Three-index conditions on a few orbitals: SCHCHO with its S–C1–C2–O dihedral at 150°, (6e, 6o)

The model geometry is planar Cs, with these bond lengths in Å: C1–S 1.61; C1–C2 1.49; C2–O 1.20; C1–H1 1.10; C2–H2 1.11. Angles: S–C1–C2 122°, O–C2–C1 122°, H1–C1–C2 115°, H2–C2–C1 115°. Dihedral: S–C1–C2–O 180°. From there the two halves turn rigidly about C1–C2, until the dihedral S–C1–C2–O is 150°. H is the Coulomb Hamiltonian of 6 electrons in the 6 natural orbitals of a singlet CASSCF/cc-pVDZ solution, with 16 inner orbitals kept full. This finite model is defined by its integrals in double precision, and its lower bounds say nothing about the continuum.

Orbitals (main atomic weights):
1: σ(C1–C2); C1 2p 38%, C2 2p 33%
2: π(C1–C2, C2–O); O 2p 46%, C2 2p 36%
3: π(C1–S); S 3p 49%, C1 2p 31%
4: π*(C1–S); S 3p 37%, C1 2p 34%
5: π*(C1–C2, C2–O); C2 2p 47%, O 2p 22%
6: σ*(C1–C2); C1 2p 28%, C2 2p 27%, C2 2s 21%

The determinant Φ with occupations |222000⟩ lies at −549.2574 hartree. E is H's lowest singlet eigenvalue, in millihartree (mEh) from there, and −E will be called the correlation energy. On which orbitals must T1 and T2′ be imposed to mend the DQG lower bound?

Energy bounds are rounded outwards (lower ones down, upper ones up). The gaps and percentages that follow come from the printed numbers.

⟨H⟩ is linear in the one- and two-electron density matrices (the moments), so its minimum under conditions that every state obeys is a lower bound, here certified in interval arithmetic. The minimizing moments are called the optimum. With annihilators a, occupations n = a†a and their total N, ⟨B†B⟩ ≥ 0 for any linear combination B of monomials aa (D), a†a† (Q) or a†a (G). For aaa (T1) or a†aa (T2), the three-electron terms cancel in ⟨B†B + BB†⟩ ≥ 0. T2′ is ⟨B†B + CC†⟩ ≥ 0, where C is of type a†aa and B adds single annihilators to it. The moments are spin-invariant, and obey the sum rules ⟨X(N − 6)⟩ = ⟨XS_z⟩ = 0 for X = 1 or a†a.

Full CI (175 singlet functions) gives a state Ψ with the leading weights |222000⟩ 0.896, |220200⟩ 0.037, |211110⟩ 0.022, |202020⟩ 0.0094, |202110⟩ 0.0067, |202200⟩ 0.0064 and occupations 1.982, 1.924, 1.882, 0.128, 0.068, 0.018. Ψ proves E ≤ −86.5423 and is numerically exact, so a lower bound's gap to that is its own slack. DQG gives E ≥ −92.56 in 0.08 s, a gap of 6.0177 mEh, or 7.0% of the correlation energy.

Restricted to k orbitals, T1 and T2′ are matrices with one row for each operator, or k(2k² − k + 1) spin-adapted rows. The DQG optimum, with (uncertified) occupations 1.978, 1.923, 1.873, 0.133, 0.070, 0.022, violates them by over 10⁻⁵ on 6 of the 15 pairs, 20 of the 20 triples and 15 of the 15 quadruples of orbitals. An eigenvalue is the least value of a condition's mean square over B with coefficients of norm 1. Each line below adds the conditions on one of the most violated sets to DQG, or on all sets of a size at once, as separate matrices.
orbitals | rows | lowest eigenvalue | E ≥ | DQG gap closed
{1,5} | 14 | −0.0025 | −92.50 | 1.0%
{2,6} | 14 | −0.0023 | −92.53 | 0.5%
{3,4,5} | 48 | −0.0059 | −92.25 | 5.2%
{2,3,6} | 48 | −0.0043 | −92.47 | 1.5%
{2,3,4} | 48 | −0.0041 | −92.38 | 3.0%
{2,3,4,5} | 116 | −0.0086 | −91.35 | 20%
{1,3,4,5} | 116 | −0.0062 | −92.00 | 9.3%
{1,3,4,6} | 116 | −0.0062 | −90.96 | 27%
{3,4,5,6} | 116 | −0.0061 | −92.13 | 7.1%
all pairs | 210 | – | −92.43 | 2.2%
all triples | 960 | – | −91.39 | 19%
all quadruples | 1740 | – | −88.67 | 65%

Now grow the best of those quadruples, 1 [σ(C1–C2)], 3 [π(C1–S)], 4 [π*(C1–S)] and 6 [σ*(C1–C2)], by adding each time the orbital that exposes the lowest eigenvalue. The DQG optimum violates T1 on the set. Take B₁ = a₆↓a₆↑a₃↑ and B₂ = a₆↑a₄↓a₁↑ (braces are anticommutators).
rounded mean of | Ψ | DQG
{B₁†, B₁} = n₃↑n₆↑n₆↓ + (1−n₃↑)(1−n₆↑)(1−n₆↓) = 1 − n₃↑ − n₆↑ − n₆↓ + n₃↑n₆↑ + n₃↑n₆↓ + n₆↑n₆↓ | 0.0642 | 0.0678
{B₂†, B₂} = n₁↑n₄↓n₆↑ + (1−n₁↑)(1−n₄↓)(1−n₆↑) | 0.0009 | −0.0005
{B₁†, B₂} = −[n₆↑ + (1−n₆↑)]a†₃↑a†₆↓a₄↓a₁↑ = −a†₃↑a†₆↓a₄↓a₁↑ | −0.0059 | −0.0104
The last column's −0.0005 for B₂ is already impossible, and the cross term makes it worse. For B = B₁ + 4B₂, ⟨B†B + BB†⟩ = 0.0678 − 16×0.0005 − 8×0.0104 = −0.0234, against 0.0314 in Ψ.
The DQG optimum violates T2′ on the set. Take B₁ = a†₄↓a₆↑a₃↑ and B₂ = a†₆↓a₆↑a₁↑.
rounded mean of | Ψ | DQG
{B₁†, B₁} = n₃↑(1−n₄↓)n₆↑ + (1−n₃↑)n₄↓(1−n₆↑) = n₄↓ − n₃↑n₄↓ + n₃↑n₆↑ − n₄↓n₆↑ | 0.0552 | 0.0615
{B₂†, B₂} = n₁↑n₆↑(1−n₆↓) + (1−n₁↑)(1−n₆↑)n₆↓ | 0.0010 | 0.0000
{B₁†, B₂} = −[n₆↑ + (1−n₆↑)]a†₃↑a†₆↓a₄↓a₁↑ = −a†₃↑a†₆↓a₄↓a₁↑ | −0.0059 | −0.0104
In the last column B₂ has a mean square of about zero, which by Cauchy–Schwarz leaves no room for such a cross term. For B = B₁ + 4B₂, ⟨B†B + BB†⟩ = 0.0615 + 16×0.0000 − 8×0.0104 = −0.0217, against 0.0240 in Ψ. With 116 rows on {1,3,4,6} (0.1 s), E ≥ −90.96: 27% of the DQG gap is closed.

Adding orbital 2 or 5 would expose an eigenvalue of −0.0049 or −0.0053, so 5 [π*(C1–C2, C2–O)] is next. The previous optimum violates T1 on the enlarged set. Take B₁ = a₆↑a₅↑a₁↓ and B₂ = a₆↑a₅↓a₁↑.
rounded mean of | Ψ | optimum
{B₁†, B₁} = n₁↓n₅↑n₆↑ + (1−n₁↓)(1−n₅↑)(1−n₆↑) = 1 − n₁↓ − n₅↑ − n₆↑ + n₁↓n₅↑ + n₁↓n₆↑ + n₅↑n₆↑ | 0.0011 | 0.0007
{B₂†, B₂} = n₁↑n₅↓n₆↑ + (1−n₁↑)(1−n₅↓)(1−n₆↑) | 0.0010 | 0.0004
{B₁†, B₂} = [n₆↑ + (1−n₆↑)]a†₁↓a†₅↑a₅↓a₁↑ = a†₁↓a†₅↑a₅↓a₁↑ | 0.0004 | 0.0015
In the last column the cross term's size exceeds the Cauchy–Schwarz limit √(0.0007×0.0004) = 0.0005. For B = B₁ − B₂, ⟨B†B + BB†⟩ = 0.0007 + 0.0004 − 2×0.0015 = −0.0019, against 0.0013 in Ψ.
The previous optimum violates T2′ on the enlarged set. Take B₁ = a†₄↓a₆↑a₅↑, B₂ = a†₅↓a₆↑a₅↑ and B₃ = a†₅↓a₆↑a₄↑.
rounded mean of | Ψ | optimum
{B₁†, B₁} = (1−n₄↓)n₅↑n₆↑ + n₄↓(1−n₅↑)(1−n₆↑) = n₄↓ − n₄↓n₅↑ − n₄↓n₆↑ + n₅↑n₆↑ | 0.0452 | 0.0478
{B₂†, B₂} = n₅↑(1−n₅↓)n₆↑ + (1−n₅↑)n₅↓(1−n₆↑) | 0.0170 | 0.0121
{B₃†, B₃} = n₄↑(1−n₅↓)n₆↑ + (1−n₄↑)n₅↓(1−n₆↑) | 0.0149 | 0.0106
{B₁†, B₂} = −[n₅↑n₆↑ − (1−n₅↑)(1−n₆↑)]a†₅↓a₄↓ = (1 − n₅↑ − n₆↑)a†₅↓a₄↓ | 0.0071 | 0.0054
{B₁†, B₃} = −[n₆↑ + (1−n₆↑)]a†₅↑a†₅↓a₄↓a₄↑ = −a†₅↑a†₅↓a₄↓a₄↑ | −0.0170 | −0.0189
{B₂†, B₃} = [(1−n₅↓)n₆↑ − n₅↓(1−n₆↑)]a†₅↑a₄↑ = −(n₅↓ − n₆↑)a†₅↑a₄↑ | 0.0075 | 0.0063
For B = B₁ − B₂ + 2B₃, the last column gives ⟨B†B + BB†⟩ = 0.0478 + 0.0121 + 4×0.0106 − 2×0.0054 − 4×0.0189 − 4×0.0063 = −0.0093, against 0.0096 in Ψ. With 230 rows on {1,3,4,5,6} (0.3 s), E ≥ −89.97: 43% of the DQG gap is closed.

Orbital 2 [π(C1–C2, C2–O)] comes last. The previous optimum violates T1 on the enlarged set. Take B₁ = a₆↑a₂↓a₁↑ and B₂ = a₆↑a₄↓a₁↑.
rounded mean of | Ψ | optimum
{B₁†, B₁} = n₁↑n₂↓n₆↑ + (1−n₁↑)(1−n₂↓)(1−n₆↑) = 1 − n₁↑ − n₂↓ − n₆↑ + n₁↑n₂↓ + n₁↑n₆↑ + n₂↓n₆↑ | 0.0007 | 0.0009
{B₂†, B₂} = n₁↑n₄↓n₆↑ + (1−n₁↑)(1−n₄↓)(1−n₆↑) | 0.0009 | 0.0009
{B₁†, B₂} = [n₁↑n₆↑ − (1−n₁↑)(1−n₆↑)]a†₂↓a₄↓ = −(1 − n₁↑ − n₆↑)a†₂↓a₄↓ | 0.0000 | 0.0015
In the last column the cross term's size exceeds the Cauchy–Schwarz limit √(0.0009×0.0009) = 0.0009. For B = B₁ − B₂, ⟨B†B + BB†⟩ = 0.0009 + 0.0009 − 2×0.0015 = −0.0012, against 0.0016 in Ψ.
The previous optimum violates T2′ on the enlarged set. Take B₁ = a†₂↓a₅↑a₁↑ and B₂ = a†₁↓a₆↑a₁↑.
rounded mean of | Ψ | optimum
{B₁†, B₁} = n₁↑(1−n₂↓)n₅↑ + (1−n₁↑)n₂↓(1−n₅↑) = n₂↓ − n₁↑n₂↓ + n₁↑n₅↑ − n₂↓n₅↑ | 0.0294 | 0.0283
{B₂†, B₂} = n₁↑(1−n₁↓)n₆↑ + (1−n₁↑)n₁↓(1−n₆↑) | 0.0010 | 0.0009
{B₁†, B₂} = −[n₁↑ + (1−n₁↑)]a†₁↓a†₅↑a₆↑a₂↓ = −a†₁↓a†₅↑a₆↑a₂↓ | −0.0040 | −0.0070
In the last column the cross term's size exceeds the Cauchy–Schwarz limit √(0.0283×0.0009) = 0.0050. For B = B₁ + 3B₂, ⟨B†B + BB†⟩ = 0.0283 + 9×0.0009 − 6×0.0070 = −0.0056, against 0.0144 in Ψ. With 402 rows on {1,2,3,4,5,6} (1.1 s), E ≥ −86.6654: 98% of the DQG gap is closed, and 0.1231 mEh (0.14% of the correlation energy) is left.

Leaving one orbital out loses part of the full gain, from DQG to T1 and T2′ on all orbitals:
orbital | occupation in Ψ | E ≥ | share of the full gain lost
1 [σ(C1–C2)] | 1.982 | −90.72 | 69%
2 [π(C1–C2, C2–O)] | 1.924 | −89.97 | 56%
3 [π(C1–S)] | 1.882 | −89.59 | 50%
4 [π*(C1–S)] | 0.128 | −89.57 | 49%
5 [π*(C1–C2, C2–O)] | 0.068 | −89.92 | 55%
6 [σ*(C1–C2)] | 0.018 | −90.26 | 61%